Raising a lower bound a few operators at a time: 6 electrons in 5 orbitals of thioacetaldehyde with its C1–C2 bond stretched to 2.85 Å

Thioacetaldehyde (C₂H₄S, SMILES CC=S, with its heavy atoms numbered from the left), with its C1–C2 bond stretched from 1.48 to 2.85 Å. Its heavy atoms lie in the xy plane. Bond lengths in Å: C2–S 1.61. We keep 6 electrons in 5 localized RHF/def2-SVP orbitals, and freeze the other 26. Filled in the mean field: 1 = σ(C1–C2), 2 = πz(C2–S), 3 = p(S). Empty: 4 = πz*(C2–S), 5 = σ*(C1–C2).

Let a_p and b_p remove an up and a down electron from orbital p, and E_pq = a_p†a_q + b_p†b_q. Then H = Σ h_pq E_pq + ½ Σ (pq|rs) (E_pq E_rs − δ_qr E_ps) is defined by these rounded integrals, with h_pq = h_qp and (pq|rs) = (qp|rs) = (rs|pq). Any others are set to zero. That can drop small repulsion integrals, apart from their mean field, which we add to h. With that and the rounding, this H is only a model of the active space. Energies are in millihartree.
h11 = −1805, h22 = −2060, h33 = −1943, h44 = −1870, h55 = −1528, h13 = 168, h15 = 304, h24 = −39, h35 = 71
(11|11) = 439, (11|22) = 269, (11|33) = 227, (11|44) = 341, (11|55) = 402, (22|22) = 411, (22|33) = 364, (22|44) = 399, (22|55) = 254, (33|33) = 432, (33|44) = 326, (33|55) = 236, (44|44) = 468, (44|55) = 307, (55|55) = 425
(12|12) = 10, (13|13) = 16, (14|14) = 25, (15|15) = 146, (23|23) = 18, (24|24) = 114, (25|25) = 6, (34|34) = 9, (35|35) = 42, (45|45) = 14
(11|13) = −7, (11|15) = −56, (11|24) = 86, (11|35) = 52, (22|13) = −34, (22|15) = −80, (22|24) = −12, (22|35) = −35, (33|13) = −25, (33|15) = −42, (33|24) = −58, (33|35) = −66, (44|13) = −40, (44|15) = −122, (44|24) = 69, (44|35) = −9, (55|13) = 9, (55|15) = 10, (55|24) = 60, (55|35) = 57
(12|14) = 15, (12|23) = −3, (12|25) = −5, (12|34) = −2, (12|45) = −10, (13|15) = 42, (13|24) = −9, (13|35) = 10, (14|23) = −2, (14|25) = −9, (14|34) = −3, (14|45) = −17, (15|24) = −46, (15|35) = 20, (23|25) = −3, (23|34) = −11, (23|45) = 6, (24|35) = 40, (25|34) = 5, (25|45) = 6

E₀ is the lowest energy of this finite-basis H for N↑ = 3 up and N↓ = 3 down electrons. Write u_p = a_p†a_p and d_p = b_p†b_p for the occupations. ⟨H⟩ is linear in the moments, the expectation values of normal-ordered products, which make up the reduced density matrices (RDMs). As H is real, we can take the state to be real, so that a product and its adjoint have the same moment. We also average every state over exchanging up and down, so that ⟨d1⟩ = ⟨u1⟩ and so on. Minimizing ⟨H⟩ over all values of the moments that meet a chosen set of necessary conditions is a semidefinite program, and gives a lower bound (the variational 2-RDM method, or bootstrap).

The N-representability conditions that we impose are:
- Sum rules: ⟨(N↑ − 3)X⟩ = ⟨(N↓ − 3)X⟩ = 0, where X is 1, a_p†a_q or b_p†b_q.
- Box bounds: a product of occupations has a moment between 0 and 1, and any other moment is within ±0.5.
- ⟨A†A⟩ ≥ 0 for each single operator A that is a product of one or two creators or annihilators.
- The square O†O has ⟨O†O⟩ ≥ 0 for every real combination O of the operators in a chosen basis, so that their moment matrix ⟨A†B⟩ is positive semidefinite. It has a block for each way of changing N↑ and N↓, up to exchanging them: a†a (with b†b and 1), a†b, aa, ba, a†a†, a†b†, a and a†. Complete blocks give the P (pair), Q (hole pair) and G (particle–hole) conditions.

This H is small enough to diagonalize, so we do that first. To make a trial state, we take the main kets of the exact lowest state, and optimize and round their amplitudes. This trial state, which we don't normalize, gives an upper bound. In its kets, pq creates the singlet pair a_p†b_q† + a_q†b_p†, and pp creates a_p†b_p†.
ψ = 100|11 22 33⟩ − 31|22 33 55⟩ − 19|11 33 44⟩ + 10|13 22 55⟩ + 7|33 44 55⟩ − 6|11 22 55⟩ + 6|11 24 33⟩ − 5|11 24 35⟩ − 5|12 33 45⟩ + 5|15 22 33⟩ − 3|22 33 44⟩ − 3|24 33 55⟩ + 2|11 24 55⟩ + 2|11 35 44⟩ − 2|15 33 44⟩ + |14 23 55⟩ + |15 24 33⟩
Its energy is U ≈ −7071.848, and its correlation energy, counted from its first ket, is 90. The orbitals hold 1.80, 1.90, 1.97, 0.10 and 0.24 electrons, each rounded separately. By the gap we mean U minus the lower bound, and by a gain or loss a rise or fall of the lower bound. We also solve with complete blocks beforehand, and use that bound and E₀ to judge our progress and decide when to stop.

We start from 35 operators, and add 13 by a quick search that, after each solve, takes the candidate with the highest estimated gain per operator. That gives this basis:
Complete blocks: a†a†, a†b†
Block a†a: a2†a4, a4†a2, u4, a5†a1, b1†b5, b2†b4, b3†b5, b4†b2, b5†b1
Block ba: b5a1, b5a3, b1a5, b5a5
The bound is then −7152.4.

At each step we look for single operators or small groups that would rule out the current minimizer, and shortlist them, mainly by cheap estimates that use ψ. We try each candidate by solving again, and keep the one that raises the bound most per operator. Those that we show or work through are picked afterwards: the winner, and a sample that favours large gains and violations. Choices are made before rounding, and ties or very near ties are broken arbitrarily. Gains, losses and computed bounds follow from the rounded gaps, so a very small gain or loss shows as zero. Moments, matrix entries, weights and other diagnostics are each rounded from unrounded values, so they can disagree in the last digits, or show as zero when small. Numbers are computed in floating point unless they are called proved. Proved bounds are rounded outwards, and the windows between them come from the printed numbers, as do percentages. By the minimizer we mean the optimal moments, taken near their analytic centre if they aren't unique.

The dual solution is a certificate: it writes ⟨H⟩ as the bound plus nonnegative terms, such as weighted squares. A term's slack is its value in ψ, so the slacks add up to the gap and show where the bound, or ψ, falls short. In a tight certificate, an operator's square can therefore have a large weight only if the operator nearly annihilates ψ. A certificate's split into squares isn't unique, so squares that we quote in different places can come from different splits.

Step 1. The gap is 80.6. We try 30 candidates.
Terms with most slack, taking at most one from each block: the square of a1†b4† + a4†b1† − 0.78 a4†b5† − 0.78 a5†b4† + … with weight 23 has 22; the square of b5a5 + 0.76 b5a1 + 0.49 b5a3 + 0.21 b1a5 with weight 129 has 11.
The off-diagonal moments that lower the minimizer's energy most, relative to ψ, are ⟨d4a1†a5⟩ = 0.10 (0.00 in ψ; coefficient −488 in ⟨H⟩, counting every term with this moment), ⟨a1†a5⟩ = 0.00 (0.03 in ψ; coefficient 1216 in ⟨H⟩), ⟨a1†a3⟩ = −0.07 (−0.03 in ψ; coefficient 672 in ⟨H⟩) and ⟨u4a1†a5⟩ = 0.06 (0.00 in ψ; coefficient −420 in ⟨H⟩).
As a check, we then solve for each operator not yet in block a†a, with these gains: the constant → 4.6; u1 → 2.7; a1†a2 → 0.0; a1†a3 → 1.2; a1†a4 → 0.0; a1†a5 → 3.4; a2†a1 → 0.0; u2 → 4.2; a2†a3 → 0.0; a2†a5 → 0.0; a3†a1 → 1.2; a3†a2 → 0.0; u3 → 7.6; a3†a4 → 0.0; a3†a5 → 4.6; a4†a1 → 0.0; a4†a3 → 0.0; a4†a5 → 0.0; a5†a2 → 0.0; a5†a3 → 2.4; a5†a4 → 0.0; u5 → 2.7; d1 → 3.5; b1†b2 → 0.0; b1†b3 → 2.0; b1†b4 → 0.0; b2†b1 → 0.0; d2 → 4.4; b2†b3 → 0.0; b2†b5 → 0.0; b3†b1 → 0.6; b3†b2 → 0.0; d3 → 7.4; b3†b4 → 0.0; b4†b1 → 0.0; b4†b3 → 0.0; d4 → 2.9; b4†b5 → 0.0; b5†b2 → 0.0; b5†b3 → 2.5; b5†b4 → 0.0; d5 → 5.4.
The best of these is also the best of our candidates. We keep u3, which counts the up electrons in p(S). The new certificate has u3 in the square of b2†b4 + 0.85 a2†a4 − 0.72 b1†b5 + 0.24 b4†b2 − 0.12 u3 + …, with weight 137, and its cross terms with u3 supply −40 of the coefficient −232 of ⟨d3a2†a4⟩ in ⟨H⟩.

If a square averages to −v at the minimizer, forcing it up to zero should raise the bound by about kv²/2, where k is its stiffness. A new operator often gains more than that, since it allows other squares too. One extra solve gives the stiffness of every square: 1/k = gᵀ(∇²Φ)⁻¹g, where g is the gradient of that average with respect to the independent moments, and Φ = −μ Σ log det is the interior-point solver's barrier, summed over the blocks and scalar inequalities, at the central path's point with μ = gap/200.

Step 2. The gap is 73.0. We try 31 candidates, and show 6.
The minimizer has ⟨a4†b5†b4a5⟩ = −0.5 (0.00 in ψ; coefficient 28 in ⟨H⟩), ⟨u4⟩ = 0.15 and ⟨u4u5⟩ = 0.07. For O = a5†a4 + b5†b4,
⟨O†O⟩ = 2[⟨u4⟩ − ⟨u4u5⟩] + 2⟨a4†b5†b4a5⟩ = 0.16 − 1.00 = −0.84, against 0.093 in ψ.
Adding a5†a4 and b5†b4 would give the enlarged matrix the lowest eigenvalue −0.42, whose eigenvector's square has stiffness 68, which suggests a gain of 6.0. They gain 3.0, though neither helps alone.
Other candidates:
add | lowest eigenvector of the enlarged matrix | eigenvalue −v | eigenvector's square in ψ | k | kv²/2 | gain
a1†b5, a4†b4, a5†b5 | 0.7 a4†b4 − 0.7 a5†b5 + 0.3 a1†b5 | −0.39 | 0.016 | 100 | 7.6 | 4.9
a4†b5, a5†b4 | 0.7 a5†b4 − 0.7 a4†b5 | −0.48 | 0.077 | 27 | 3.1 | 1.7
b1a1 | 0.9 b5a5 + 0.3 b1a1 + 0.2 b5a3 + 0.09 b5a1 + … | −0.053 | 0.021 | 1500 | 2.1 | 6.4
b4a1, b5a4, b4a5 | 0.7 b5a4 + 0.7 b4a5 − 0.3 b4a1 | −0.41 | 0.017 | 130 | 11 | 6.1
b4a4 | 0.7 b4a4 + 0.7 b5a5 − 0.07 b5a1 − 0.07 b1a5 + … | −0.49 | 0.080 | 28 | 3.4 | 3.5
We keep b1a1, which takes a pair from σ(C1–C2). To see why b5a5 and b1a1 go together, note that b5a5|22 33 55⟩ = b1a1|11 22 33⟩. These kets have amplitudes −31 and 100 in ψ, so they cancel in b5a5 + 0.31 b1a1. Its square averages to 0.022 in ψ, against 0.11 for b5a5 alone. The new certificate has b1a1 in the square of b5a5 + 0.64 b5a1 + 0.5 b5a3 + 0.19 b1a1 + …, with weight 162, and its cross terms with b1a1 supply 61 of the coefficient 292 of ⟨a1†b1†b5a5⟩ in ⟨H⟩.

Step 3. The gap is 66.6. We try 30 candidates, and show 7.
Slack in each block or other part of the certificate, leaving out any that rounds to zero: box bounds 7, single operators 1, a†a 4, ba 6, a†a† 7, a†b† 42.
The minimizer has ⟨a4†b4†b5a5⟩ = −0.5 (0.01 in ψ; coefficient 28 in ⟨H⟩), ⟨u4d4⟩ = 0 and ⟨u5d5⟩ = 0.09. For O = b4a4 + 0.9 b5a5,
⟨O†O⟩ = ⟨u4d4⟩ + 0.81⟨u5d5⟩ + 1.8⟨a4†b4†b5a5⟩ = 0.00 + 0.07 − 0.90 = −0.83, against 0.14 in ψ.
Adding b4a4 would give eigenvalue −0.47 and stiffness 120, so we expect 13. It gains 7.6.
Other candidates:
add | eigenvector | −v | in ψ | k | kv²/2 | gain
1 | 0.4 b2†b4 − 0.4 u3 + 0.4 a2†a4 + 0.4 + … | −0.029 | 0.016 | 5400 | 2.3 | 4.2
a4†a5, a5†a4, b5†b4 | 0.7 b5†b4 + 0.5 a5†a4 + 0.5 a4†a5 | −0.64 | 0.065 | 76 | 16 | 6.7
a5†a4, b4†b5, b5†b4 | 0.7 a5†a4 + 0.5 b5†b4 + 0.5 b4†b5 | −0.64 | 0.065 | 76 | 16 | 6.7
u5 | 0.5 u4 − 0.5 b3†b5 − 0.4 u5 − 0.4 a2†a4 + … | −0.034 | 0.045 | 740 | 0.4 | 0.8
b1†b3 | 0.6 a2†a4 + 0.4 b2†b4 − 0.4 b1†b3 − 0.4 b1†b5 + … | −0.021 | 0.018 | 4200 | 0.9 | 2.4
a4†b5, a5†b4 | 0.7 a5†b4 − 0.7 a4†b5 | −0.45 | 0.076 | 100 | 10 | 4.8
We keep b4a4, which takes a pair from πz*(C2–S). Since b4a4 takes an electron from the nearly empty πz*(C2–S), it nearly annihilates ψ, and its square averages to only 0.036 there. The new certificate has b4a4 in the square of b4a4 − 0.14 b1a5 − 0.13 b5a1 + 0.1 b5a5 + …, with weight 79, and its cross terms with b4a4 supply 17 of the coefficient 28 of ⟨a4†b4†b5a5⟩ in ⟨H⟩.

Step 4. The gap is 59.0. We try 30 candidates, and show 10.
(a) The minimizer has ⟨a3†b5†b3a5⟩ = −0.123 (0.00 in ψ; coefficient 84 in ⟨H⟩), ⟨u2⟩ = 0.95, ⟨u5⟩ = 0.215, ⟨u2u4⟩ = 0.09, ⟨u3u5⟩ = 0.109, ⟨a2†a3†a5a4⟩ = −0.10, ⟨a2†b4†b2a4⟩ = 0.01 and ⟨a2†b3†b5a4⟩ = −0.08. For O = a3†a5 + b3†b5 + 0.2 a4†a2 + 0.2 b4†b2,
⟨O†O⟩ = 2[⟨u5⟩ − ⟨u3u5⟩] + 0.08[⟨u2⟩ − ⟨u2u4⟩] + 2⟨a3†b5†b3a5⟩ + 0.8⟨a2†a3†a5a4⟩ + 0.8⟨a2†b3†b5a4⟩ + 0.08⟨a2†b4†b2a4⟩ = 0.212 + 0.069 − 0.246 − 0.080 − 0.064 + 0.001 = −0.108, against 0.054 in ψ.
Adding a3†a5 would give eigenvalue −0.089 and stiffness 590, so we expect 2.3. It gains 4.5.
(b) The minimizer has ⟨a4†b5†b4a5⟩ = −0.5 (0.00 in ψ; coefficient 28 in ⟨H⟩), ⟨u4⟩ = 0.14 and ⟨u4u5⟩ = 0.08. For O = a5†a4 + b5†b4,
⟨O†O⟩ = 2[⟨u4⟩ − ⟨u4u5⟩] + 2⟨a4†b5†b4a5⟩ = 0.12 − 1.00 = −0.88, against 0.093 in ψ.
Adding a5†a4 and b5†b4 would give eigenvalue −0.44 and stiffness 68, so we expect 6.6. They gain 2.3, though neither helps alone.
Gains from other candidates: u1 → 1.6; u2 → 1.6; d5 → 1.0; a4†b4 and a5†b5 → 1.8; b4a1, b5a4 and b4a5 → 5.8; b2a2 → 2.6; b2a4 → 1.3; b5a4 and b4a5 → 1.8.
We keep a3†a5, which moves an electron from σ*(C1–C2) to p(S). Since a3†a5 puts an electron into the nearly full p(S), it nearly annihilates ψ, and its square averages to only 0.017 there. The new certificate has a3†a5 in the square of b2†b4 + 0.95 a2†a4 − 0.8 b1†b5 + 0.6 b3†b5 + 0.4 a3†a5 + …, with weight 86, and its cross terms with a3†a5 supply 40 of the coefficient 84 of ⟨a3†b5†b3a5⟩ in ⟨H⟩.

Step 5. The gap is 54.5. We try 28 candidates, and show 7.
Terms with most slack: the square of a1†b4† + a4†b1† − 0.75 a4†b5† − 0.75 a5†b4† + … with weight 24 has 22; the square of b5a5 + 0.59 b5a3 + 0.55 b5a1 + 0.26 b1a1 + … with weight 139 has 5.
Off the diagonal, the energy is lowered most by ⟨a1†a3⟩ = −0.07 (−0.03 in ψ; coefficient 672 in ⟨H⟩), ⟨d1a2†a4⟩ = −0.03 (0.04 in ψ; coefficient 344 in ⟨H⟩), ⟨d5a3†a5⟩ = −0.08 (−0.01 in ψ; coefficient 228 in ⟨H⟩) and ⟨a1†a5⟩ = 0.020 (0.032 in ψ; coefficient 1216 in ⟨H⟩).
The minimizer has ⟨d1a2†a4⟩ = −0.03 (0.04 in ψ; coefficient 344 in ⟨H⟩) and ⟨u2u4⟩ = 0.032 (0.003 in ψ). For A = a2†a4, B = u3, C = d1 and D = b4†b2,
⟨A†A⟩ = ⟨u4⟩ − ⟨u2u4⟩ = 0.0613
⟨A†B⟩ = ⟨u3a2†a4⟩ = 0.037, ⟨B†B⟩ = ⟨u3⟩ = 0.904
⟨A†C⟩ = ⟨d1a2†a4⟩ = −0.027, ⟨B†C⟩ = ⟨u1d3⟩ = 0.803, ⟨C†C⟩ = ⟨u1⟩ = 0.854
⟨A†D⟩ = ⟨a2†b2†b4a4⟩ = −0.198, ⟨B†D⟩ = ⟨d3a2†a4⟩ = 0.038, ⟨C†D⟩ = ⟨u1a2†a4⟩ = 0.015, ⟨D†D⟩ = ⟨u2⟩ − ⟨u2u4⟩ = 0.91
So O = A − 0.4B + 0.4C + 0.2D has ⟨O†O⟩ = −0.012, against 0.021 in ψ.
Adding d1 would give eigenvalue −0.029 and stiffness 1500, so we expect 0.6. It gains 1.3.
Other candidates:
add | eigenvector | −v | in ψ | k | kv²/2 | gain
1 | 0.5 b3†b5 + 0.4 b2†b4 − 0.4 u3 + 0.4 + … | −0.019 | 0.015 | 7900 | 1.4 | 3.2
a5†a4, b5†b4 | 0.7 a5†a4 + 0.7 b5†b4 | −0.46 | 0.047 | 82 | 8.7 | 3.0
d4 | 0.4 a3†a5 − 0.4 b2†b4 − 0.4 d4 + 0.4 b1†b5 + … | −0.014 | 0.025 | 2700 | 0.3 | 0.8
a1†b5, a4†b4, a5†b5 | 0.7 a4†b4 − 0.7 a5†b5 + 0.3 a1†b5 | −0.45 | 0.016 | 120 | 12 | 5.3
b4a1, b5a4, b4a5 | 0.7 b5a4 + 0.7 b4a5 − 0.3 b4a1 | −0.45 | 0.017 | 140 | 14 | 6.4
b2a2 | 0.9 b4a4 + 0.2 b5a5 + 0.2 b2a2 + 0.1 b1a1 + … | −0.041 | 0.0043 | 4800 | 4.0 | 3.2
We keep the constant.

Step 6. The gap is 51.3. We try 29 candidates, and show 8.
(a) The minimizer has ⟨a4†b5†b4a5⟩ = −0.5 (0.00 in ψ; coefficient 28 in ⟨H⟩), ⟨u4⟩ = 0.09 and ⟨u4u5⟩ = 0.04. For O = a5†a4 + b5†b4,
⟨O†O⟩ = 2[⟨u4⟩ − ⟨u4u5⟩] + 2⟨a4†b5†b4a5⟩ = 0.10 − 1.00 = −0.90, against 0.093 in ψ.
Adding a5†a4 and b5†b4 would give eigenvalue −0.45 and stiffness 99, so we expect 10. They gain 3.5, though neither helps alone.
(b) The minimizer has ⟨u4d4⟩ = 0.007 (0.036 in ψ), ⟨a2†b2†b4a4⟩ = −0.21 (−0.18 in ψ; coefficient 228 in ⟨H⟩) and ⟨u2d2⟩ = 0.92. For O = b4a4 + 0.2 b2a2,
⟨O†O⟩ = ⟨u4d4⟩ + 0.04⟨u2d2⟩ + 0.4⟨a2†b2†b4a4⟩ = 0.007 + 0.037 − 0.084 = −0.040, against 0.0025 in ψ.
Adding b2a2 would give eigenvalue −0.049 and stiffness 4300, so we expect 5.2. It gains 3.7.
(c) The minimizer has ⟨u1u4⟩ = 0.06, ⟨u4a1†a5⟩ = 0.03 and ⟨a1†b4†b5a4⟩ = 0.25. For O = b5†b4 + 0.9 a5†a4 − 0.4 a1†a4,
⟨O†O⟩ = 1.81[⟨u4⟩ − ⟨u4u5⟩] + 0.16[⟨u4⟩ − ⟨u1u4⟩] + 1.8⟨a4†b5†b4a5⟩ − 0.8⟨a1†b4†b5a4⟩ + 0.72⟨u4a1†a5⟩ = 0.09 + 0.00 − 0.90 − 0.20 + 0.02 = −0.99, against 0.08 in ψ.
Adding a1†a4, a5†a4 and b5†b4 would give eigenvalue −0.50 and stiffness 140, so we expect 18. They gain 7.4, though none of them helps alone.
Gains from other candidates: u1 → 0.7; a1†a5 → 2.0; u2 → 1.7; a4†b4 and a5†b5 → 3.2; b3a5 → 2.7.
We keep b2a2, which takes a pair from πz(C2–S). Note that b4a4|11 33 44⟩ = b2a2|11 22 33⟩. These kets have amplitudes −19 and 100 in ψ, so they cancel in b4a4 + 0.19 b2a2. Its square averages to 0.0024 in ψ, against 0.036 for b4a4 alone. The new certificate has b2a2 in the square of b4a4 + 0.43 b5a5 + 0.21 b1a1 + 0.2 b2a2 + …, with weight 80, and its cross terms with b2a2 supply 6.7 of the coefficient 20 of ⟨a1†b1†b2a2⟩ in ⟨H⟩.

Step 7. The gap is 47.6. We try 26 candidates.
Slack by part: box bounds 2.3, single operators 0.6, a†a 5.7, ba 4.8, a†a† 4.3, a†b† 29.9.
As a check, we then solve for each operator not yet in block a†a, with these gains: u1 → 0.4; a1†a2 → 0.0; a1†a3 → 0.2; a1†a4 → 0.0; a1†a5 → 1.3; a2†a1 → 0.0; u2 → 1.1; a2†a3 → 0.0; a2†a5 → 0.0; a3†a1 → 0.1; a3†a2 → 0.0; a3†a4 → 0.0; a4†a1 → 0.0; a4†a3 → 0.0; a4†a5 → 0.0; a5†a2 → 0.0; a5†a3 → 2.2; a5†a4 → 0.0; u5 → 0.6; d1 → 0.7; b1†b2 → 0.0; b1†b3 → 0.2; b1†b4 → 0.0; b2†b1 → 0.0; d2 → 0.4; b2†b3 → 0.0; b2†b5 → 0.0; b3†b1 → 0.6; b3†b2 → 0.0; d3 → 0.5; b3†b4 → 0.0; b4†b1 → 0.0; b4†b3 → 0.0; d4 → 0.0; b4†b5 → 0.0; b5†b2 → 0.0; b5†b3 → 3.4; b5†b4 → 0.0; d5 → 0.7.
The best of these is also the best of our candidates. We keep b5†b3, which moves an electron from p(S) to σ*(C1–C2).

Step 8. The gap is 44.2. We try 25 candidates, and show 9.
add | eigenvector | −v | in ψ | k | kv²/2 | gain
a5†a4, b5†b4 | 0.7 a5†a4 + 0.7 b5†b4 | −0.46 | 0.047 | 100 | 11 | 3.3
a1†b5, a4†b4, a5†b5 | 0.7 a4†b4 − 0.6 a5†b5 + 0.3 a1†b5 | −0.48 | 0.016 | 130 | 15 | 5.9
a4†b4, a5†b5 | 0.7 a4†b4 − 0.7 a5†b5 | −0.44 | 0.018 | 100 | 10 | 3.1
b3a1 | 0.8 b5a5 + 0.3 b5a1 + 0.3 b5a3 + 0.2 b3a1 + … | −0.025 | 0.020 | 3700 | 1.2 | 2.9
b4a2 | 0.7 b5a5 + 0.6 b4a2 + 0.2 b5a3 + 0.2 b1a1 + … | −0.045 | 0.018 | 670 | 0.7 | 0.7
b1a3 | 0.8 b5a5 + 0.3 b5a3 + 0.3 b5a1 + 0.2 b1a3 + … | −0.023 | 0.023 | 4200 | 1.1 | 2.4
b3a3 | 0.8 b5a5 + 0.4 b5a3 + 0.3 b5a1 + 0.08 b3a3 + … | −0.0059 | 0.019 | 50000 | 0.9 | 1.1
b1a4, b5a4, b4a5 | 0.7 b4a5 + 0.6 b5a4 − 0.3 b1a4 | −0.48 | 0.017 | 150 | 17 | 6.7
b3a5 | 0.8 b5a5 + 0.3 b5a1 + 0.3 b1a5 + 0.3 b3a5 + … | −0.015 | 0.017 | 8400 | 0.9 | 2.7
We keep b3a1, which takes a pair from σ(C1–C2) and p(S).

Step 9. The gap is 41.3. We try 25 candidates, and show 9.
add | eigenvector | −v | in ψ | k | kv²/2 | gain
a1†a4, a5†a4, b5†b4 | 0.7 b5†b4 + 0.6 a5†a4 − 0.3 a1†a4 | −0.50 | 0.042 | 140 | 18 | 7.0
a5†a4, b5†b4 | 0.7 a5†a4 + 0.7 b5†b4 | −0.46 | 0.047 | 110 | 12 | 3.6
u5 | 0.5 b2†b4 − 0.5 b3†b5 − 0.4 u5 + 0.4 u4 + … | −0.038 | 0.026 | 1000 | 0.7 | 1.6
d4 | 0.5 a3†a5 − 0.4 d4 + 0.4 b1†b5 − 0.4 b2†b4 + … | −0.0093 | 0.013 | 5600 | 0.2 | 0.6
a1†b5, a4†b4, a5†b5 | 0.7 a4†b4 − 0.6 a5†b5 + 0.3 a1†b5 | −0.51 | 0.017 | 140 | 18 | 6.7
a4†b4, a5†b5 | 0.7 a4†b4 − 0.7 a5†b5 | −0.46 | 0.018 | 110 | 12 | 3.5
b4a1, b5a4, b4a5 | 0.7 b5a4 + 0.6 b4a5 − 0.3 b4a1 | −0.51 | 0.017 | 160 | 21 | 7.7
b1a4, b5a4, b4a5 | 0.7 b4a5 + 0.6 b5a4 − 0.3 b1a4 | −0.51 | 0.017 | 160 | 21 | 7.7
b3a5 | 0.8 b5a5 + 0.3 b5a3 + 0.3 b3a5 + 0.3 b5a1 + … | −0.018 | 0.015 | 5800 | 0.9 | 2.9
We keep b3a5, which takes a pair from p(S) and σ*(C1–C2). The new certificate has b3a5 in the square of b5a5 + 0.45 b5a1 + 0.37 b1a5 + 0.3 b3a5 + …, with weight 155, and its cross terms with b3a5 supply 92 of the coefficient 228 of ⟨d5a3†a5⟩ in ⟨H⟩.

Step 10. The gap is 38.4. We try 24 candidates, and show 11.
Terms with most slack: the square of a1†b4† + a4†b1† − 0.68 a4†b5† − 0.68 a5†b4† + … with weight 26 has 20.
(a) The minimizer has ⟨a4†b5†b4a5⟩ = −0.5 (0.00 in ψ; coefficient 28 in ⟨H⟩), ⟨u4⟩ = 0.07 and ⟨u4u5⟩ = 0.04. For O = a5†a4 + b5†b4,
⟨O†O⟩ = 2[⟨u4⟩ − ⟨u4u5⟩] + 2⟨a4†b5†b4a5⟩ = 0.06 − 1.00 = −0.94, against 0.093 in ψ.
Adding a5†a4 and b5†b4 would give eigenvalue −0.46 and stiffness 140, so we expect 15. They gain 4.0, though neither helps alone.
(b) The minimizer has ⟨u1d4⟩ = 0.06, ⟨u4d5⟩ = 0.04, ⟨d4a1†a5⟩ = 0.01 and ⟨a1†b4†b5a4⟩ = 0.25. For O = b5a4 + 0.9 b4a5 − 0.5 b4a1,
⟨O†O⟩ = 1.81⟨u4d5⟩ + 0.25⟨u1d4⟩ + 1.8⟨a4†b5†b4a5⟩ − ⟨a1†b4†b5a4⟩ − 0.9⟨d4a1†a5⟩ = 0.07 + 0.02 − 0.90 − 0.25 − 0.01 = −1.07, against 0.03 in ψ.
Adding b4a1, b5a4 and b4a5 would give eigenvalue −0.52 and stiffness 170, so we expect 23. They gain 8.3, though none of them helps alone.
(c) For O = b4a5 + 0.9 b5a4 − 0.5 b1a4,
⟨O†O⟩ = 1.81⟨u4d5⟩ + 0.25⟨u1d4⟩ + 1.8⟨a4†b5†b4a5⟩ − ⟨a1†b4†b5a4⟩ − 0.9⟨d4a1†a5⟩ = 0.07 + 0.02 − 0.90 − 0.25 − 0.01 = −1.07, against 0.03 in ψ.
Adding b1a4, b5a4 and b4a5 would give eigenvalue −0.52 and stiffness 170, so we expect 23. They gain 8.3, though none of them helps alone.
Gains from other candidates: u1 → 1.1; u2 → 0.8; a3†a1 → 1.0; d1 → 1.2; b3†b1 → 1.1; d5 → 0.7; a1†b5, a4†b4 and a5†b5 → 7.5; a4†b4 and a5†b5 → 4.0.
We keep b4a1, b5a4 and b4a5.

Step 11. The gap is 30.1. We try 29 candidates, and show 13.
(a) The minimizer has ⟨a2†b5†b4a5⟩ = −0.24 (0.00 in ψ; coefficient 24 in ⟨H⟩), ⟨u2d5⟩ = 0.17 and ⟨u4d5⟩ = 0.08. For O = b5a4 + 0.8 b2a5,
⟨O†O⟩ = ⟨u4d5⟩ + 0.64⟨u2d5⟩ + 1.6⟨a2†b5†b4a5⟩ = 0.080 + 0.109 − 0.384 = −0.195, against 0.086 in ψ.
Adding b2a5 would give eigenvalue −0.13 and stiffness 300, so we expect 2.5. It gains 2.6.
(b) The minimizer has ⟨u4⟩ = 0.11, ⟨u5⟩ = 0.19, ⟨u2d4⟩ = 0.02 and ⟨u5d5⟩ = 0.12. For O = a2†b4 − a5†b5,
⟨O†O⟩ = [⟨u4⟩ − ⟨u2d4⟩] + [⟨u5⟩ − ⟨u5d5⟩] + 2⟨a2†b5†b4a5⟩ = 0.09 + 0.07 − 0.48 = −0.32, against 0.056 in ψ.
Adding a2†b4 and a5†b5 would give eigenvalue −0.16 and stiffness 270, so we expect 3.5. They gain 2.2.
Gains from other candidates: a2†a5 and b4†b5 → 2.4; a4†a5 and b2†b5 → 2.4; a5†a3 → 0.4; u5 → 0.2; d1 → 0.5; b1†b3 → 0.3; d2 → 1.4; a2†b4, a5†b1 and a5†b5 → 2.6; b5a2 → 1.6; b1a4 → 2.4; b3a4 → 0.1.
We keep b2a5, which takes a pair from πz(C2–S) and σ*(C1–C2). The new certificate has b2a5 in the square of b5a4 − 0.79 b4a1 + 0.6 b2a5 + 0.54 b4a5, with weight 18, and its cross terms with b2a5 supply 21 of the coefficient 24 of ⟨a2†b5†b4a5⟩ in ⟨H⟩.

Step 12. The gap is 27.46. We try 31 candidates, and show 6.
Slack by part: a†a 4.2, ba 4.8, a†a† 3.5, a†b† 15.0.
Off the diagonal, the energy is lowered most by ⟨d4a1†a5⟩ = 0.06 (0.00 in ψ; coefficient −488 in ⟨H⟩), ⟨u4a1†a5⟩ = 0.05 (0.00 in ψ; coefficient −420 in ⟨H⟩) and ⟨a1†a3⟩ = −0.045 (−0.027 in ψ; coefficient 672 in ⟨H⟩).
add | eigenvector | −v | in ψ | k | kv²/2 | gain
a1†a4, b1†b4 | 0.7 a1†a4 + 0.7 b1†b4 | −0.081 | 0.0076 | 260 | 0.85 | 0.65
u2, d1, d5 | 0.5 d1 − 0.5 u4 + 0.5 d5 − 0.4 u2 + … | −0.064 | 0.0076 | 1800 | 3.7 | 5.48
a1†b4, a3†b4, a5†b4 | 0.8 a5†b4 + 0.6 a1†b4 + 0.3 a3†b4 | −0.048 | 0.022 | 1100 | 1.3 | 1.02
b2a3 | 0.6 b5a4 − 0.5 b4a1 + 0.4 b4a5 + 0.05 b2a3 + … | −0.0021 | 0.034 | 6700 | 0.01 | 0.08
b3a3 | 0.8 b5a5 + 0.3 b5a1 + 0.3 b4a4 + 0.07 b3a3 + … | −0.0047 | 0.011 | 59000 | 0.65 | 0.82
b1a4 | 0.6 b1a4 + 0.6 b4a1 − 0.4 b5a4 − 0.3 b4a5 + … | −0.10 | 0.026 | 620 | 3.1 | 2.46
We keep b1a4, which takes a pair from σ(C1–C2) and πz*(C2–S). The new certificate has b1a4 in the square of b5a4 − 0.86 b1a4 − 0.75 b4a1 + 0.67 b2a5 + …, with weight 15, and its cross terms with b1a4 supply 19 of the coefficient 50 of ⟨a1†b4†b1a4⟩ in ⟨H⟩.

Step 13. The gap is 25.00. We try 30 candidates.
Terms with most slack: the square of a1†b2† + a2†b1† − 0.94 a2†b3† − 0.94 a3†b2† + … with weight 21 has 6; the square of b2†b4 + a2†a4 − 0.89 b1†b5 − 0.58 u3 + … with weight 97 has 3.5; the square of b5a5 + 0.47 b5a1 + 0.37 b1a5 + 0.36 b5a3 + … with weight 153 has 2.8.
As a check, we then solve for each operator not yet in block a†a, with these gains: u1 → 0.73; a1†a2 → 0.00; a1†a3 → 0.03; a1†a4 → 0.00; a1†a5 → 1.92; a2†a1 → 0.00; u2 → 1.62; a2†a3 → 0.00; a2†a5 → 0.00; a3†a1 → 0.25; a3†a2 → 0.00; a3†a4 → 0.00; a4†a1 → 0.00; a4†a3 → 0.00; a4†a5 → 0.00; a5†a2 → 0.00; a5†a3 → 0.53; a5†a4 → 0.00; u5 → 0.30; d1 → 1.11; b1†b2 → 0.00; b1†b3 → 0.40; b1†b4 → 0.00; b2†b1 → 0.00; d2 → 1.07; b2†b3 → 0.00; b2†b5 → 0.00; b3†b1 → 0.32; b3†b2 → 0.00; d3 → 1.73; b3†b4 → 0.00; b4†b1 → 0.00; b4†b3 → 0.00; d4 → 0.81; b4†b5 → 0.00; b5†b2 → 0.00; b5†b4 → 0.00; d5 → 1.21.
The best of these is also the best of our candidates. We keep a1†a5, which moves an electron from σ*(C1–C2) to σ(C1–C2). Note that a1†a5|22 33 55⟩ = b5†b1|11 22 33⟩. These kets have amplitudes −31 and 100 in ψ, so they cancel in a1†a5 + 0.31 b5†b1. Its square averages to 0.015 in ψ, against 0.10 for a1†a5 alone. The new certificate has a1†a5 in the square of b2†b4 + 0.9 a2†a4 − 0.76 b1†b5 − 0.44 a1†a5 + …, with weight 63, and its cross terms with a1†a5 supply 49 of the coefficient 144 of ⟨a1†a4†a5a2⟩ in ⟨H⟩.

Step 14. The gap is 23.08. We try 29 candidates, and show 10.
add | eigenvector | −v | in ψ | k | kv²/2 | gain
u2, u5, d4 | 0.5 d4 − 0.4 u5 − 0.3 a1†a5 + 0.3 u2 + … | −0.045 | 0.025 | 1300 | 1.3 | 4.44
a3†a1 | 0.6 b2†b4 + 0.5 a3†a1 − 0.4 a3†a5 − 0.2 b1†b5 + … | −0.0093 | 0.0085 | 1500 | 0.06 | 0.22
d3 | 0.5 a2†a4 + 0.4 a3†a5 − 0.3 d3 + 0.4 + … | −0.0055 | 0.0057 | 33000 | 0.50 | 1.58
d4 | 0.5 a1†a5 + 0.4 a3†a5 + 0.3 b1†b5 − 0.3 d4 + … | −0.0087 | 0.023 | 3000 | 0.11 | 0.36
d5 | 0.5 u4 − 0.4 d5 − 0.4 a1†a5 − 0.4 a3†a5 + … | −0.030 | 0.026 | 1900 | 0.86 | 1.25
b2a1 | 0.7 b5a4 + 0.6 b4a5 + 0.3 b2a5 − 0.2 b2a1 + … | −0.041 | 0.036 | 150 | 0.13 | 1.09
b2a1, b1a2 | 0.7 b5a4 + 0.6 b4a5 + 0.2 b2a5 − 0.2 b2a1 + … | −0.072 | 0.036 | 120 | 0.31 | 1.82
b1a2 | 0.7 b5a4 + 0.6 b4a5 + 0.2 b2a5 − 0.2 b1a2 + … | −0.036 | 0.037 | 140 | 0.09 | 0.89
b5a2 | 0.6 b5a4 + 0.6 b4a5 + 0.3 b5a2 + 0.3 b2a5 + … | −0.0082 | 0.038 | 360 | 0.01 | 0.17
b1a3 | 0.8 b5a5 − 0.2 b4a4 + 0.2 b1a1 + 0.1 b1a3 + … | −0.011 | 0.011 | 12000 | 0.73 | 1.79
We keep b1a3, which takes a pair from σ(C1–C2) and p(S).

In tables, O combines the new operators, and perhaps some already in the basis, so that its square has a negative average at the minimizer.

Steps 15 to 21, showing only what we keep:
step | gap | add | O | ⟨O†O⟩ | in ψ | gain
15 | 21.29 | u2, u5, d4 | d4 − 0.8 u5 + 0.7 u2 − 0.7 b3†b5 − 0.6 u3 | −0.041 | 0.082 | 4.42
16 | 16.87 | a5†a3 | (no short one found with round coefficients and a sizeable violation) | – | – | 1.57
17 | 15.30 | d1 | u2 − d1 − 0.9 u5 + 0.9 d4 | −0.065 | 0.038 | 1.34
18 | 13.96 | b4a2 | b4a2 + 0.9 b5a5 + 0.2 b1a1 | −0.093 | 0.035 | 1.10
19 | 12.86 | d5 | u2 − d1 − d5 + 0.9 u4 | −0.011 | 0.020 | 0.96
20 | 11.90 | b1†b3 | u2 − d1 + 0.9 u4 − 0.76 d5 − 0.3 u5 − 0.3 b1†b3 | −0.0017 | 0.013 | 0.97
21 | 10.93 | b2a1 | b5a4 + 0.7 b4a5 + 0.4 b2a5 − 0.2 b2a1 | −0.039 | 0.047 | 0.68

With 25 operators added, the bound is −7082.10 and the gap is 10.25. We stop here to keep the program small.

To judge what completing one block would gain, we can add up kv²/2 over the negative eigenvectors that it would have at the last minimizer:
block | lowest eigenvalue | Σ kv²/2 | gain
a†a | −0.048 | 1.6 | 3.36
a†b | −0.052 | 1.8 | 1.78
aa | 0.0070 | 0 | 0.00
ba | −0.023 | 0.43 | 1.00
Completing every block, which gives all of P, Q and G, would leave a gap of 5.69. Adding the T1 and T2 conditions as well, ⟨O†O + OO†⟩ ≥ 0 for every cubic O, would leave 0.992.

To see which of the first 18 choices still matter, we take each out of the final basis in turn:
operators | gain when added | loss if removed now
u3 | 7.6 | 0.88
b1a1 | 6.4 | 1.39
b4a4 | 7.6 | 9.13
a3†a5 | 4.5 | 0.53
1 | 3.2 | 0.37
b2a2 | 3.7 | 1.09
b5†b3 | 3.4 | 1.31
b3a1 | 2.9 | 0.13
b3a5 | 2.9 | 0.07
b4a1, b5a4, b4a5 | 8.3 | 19.32
b2a5 | 2.6 | 2.99
b1a4 | 2.46 | 2.73
a1†a5 | 1.92 | 1.81
b1a3 | 1.79 | 0.13
u2, u5, d4 | 4.42 | 4.45
a5†a3 | 1.57 | 1.23
d1 | 1.34 | 1.77
b4a2 | 1.10 | 1.46

Call an orbital full if it holds over 1.5 electrons in ψ, empty if under 0.5, and otherwise half-full. This is what the bound loses when a whole class of operators is taken out of the basis, leaving aside the constant and any linear operators:
takes electrons from | puts them into | operators | loss
empty | full | 6 | 96.7
full | full | 4 | 13.78
full | empty | 6 | 91.7
empty | empty | 4 | 4.07
full, full | – | 5 | 2.95
empty, full | – | 8 | 17.85
empty, empty | – | 4 | 31.0
– | full, full | 12 | 217.1
– | empty, full | 18 | 146.5
– | empty, empty | 5 | 35.9

The sum-of-squares certificate for the conditions that we chose, rounded to rational numbers and verified in exact arithmetic, proves E₀ ≥ −7082.10. These are some of its main squares:
weight | operator | slack
173 | a2†a4 + 0.75 b2†b4 − 0.53 u3 + 0.41 a3†a5 + … | 1.3
162 | a1†b1† + 0.31 a5†b5† + 0.23 a3†b5† + 0.23 a5†b3† + … | 0.7
120 | d1 + 0.79 a1†a5 + 0.78 b1†b5 − 0.86 + … | 1.1
115 | a2†b2† + 0.19 a4†b4† − 0.18 a2†b4† − 0.18 a4†b2† + … | 0.1
45 | b1†b5 + 0.75 u2 + 0.53 u4 − 1.08 + … | 0.3
39 | b5a5 + 0.31 b1a5 + 0.31 b5a1 + 0.28 b1a1 + … | 0.2
Note that a1†b1†|22 33 55⟩ = a5†b5†|11 22 33⟩. These kets have amplitudes −31 and 100 in ψ, so they cancel in a1†b1† + 0.31 a5†b5†. Its square averages to 0.0011 in ψ, against 0.086 for a1†b1† alone.

With the trial state, we have proved −7082.10 ≤ E₀ ≤ −7071.84, a window of 10.26, or 11% of ψ's correlation energy. Our earlier diagonalization gave E₀ ≈ −7072.70, so the lower bound is off by 9.40 and the upper by 0.86.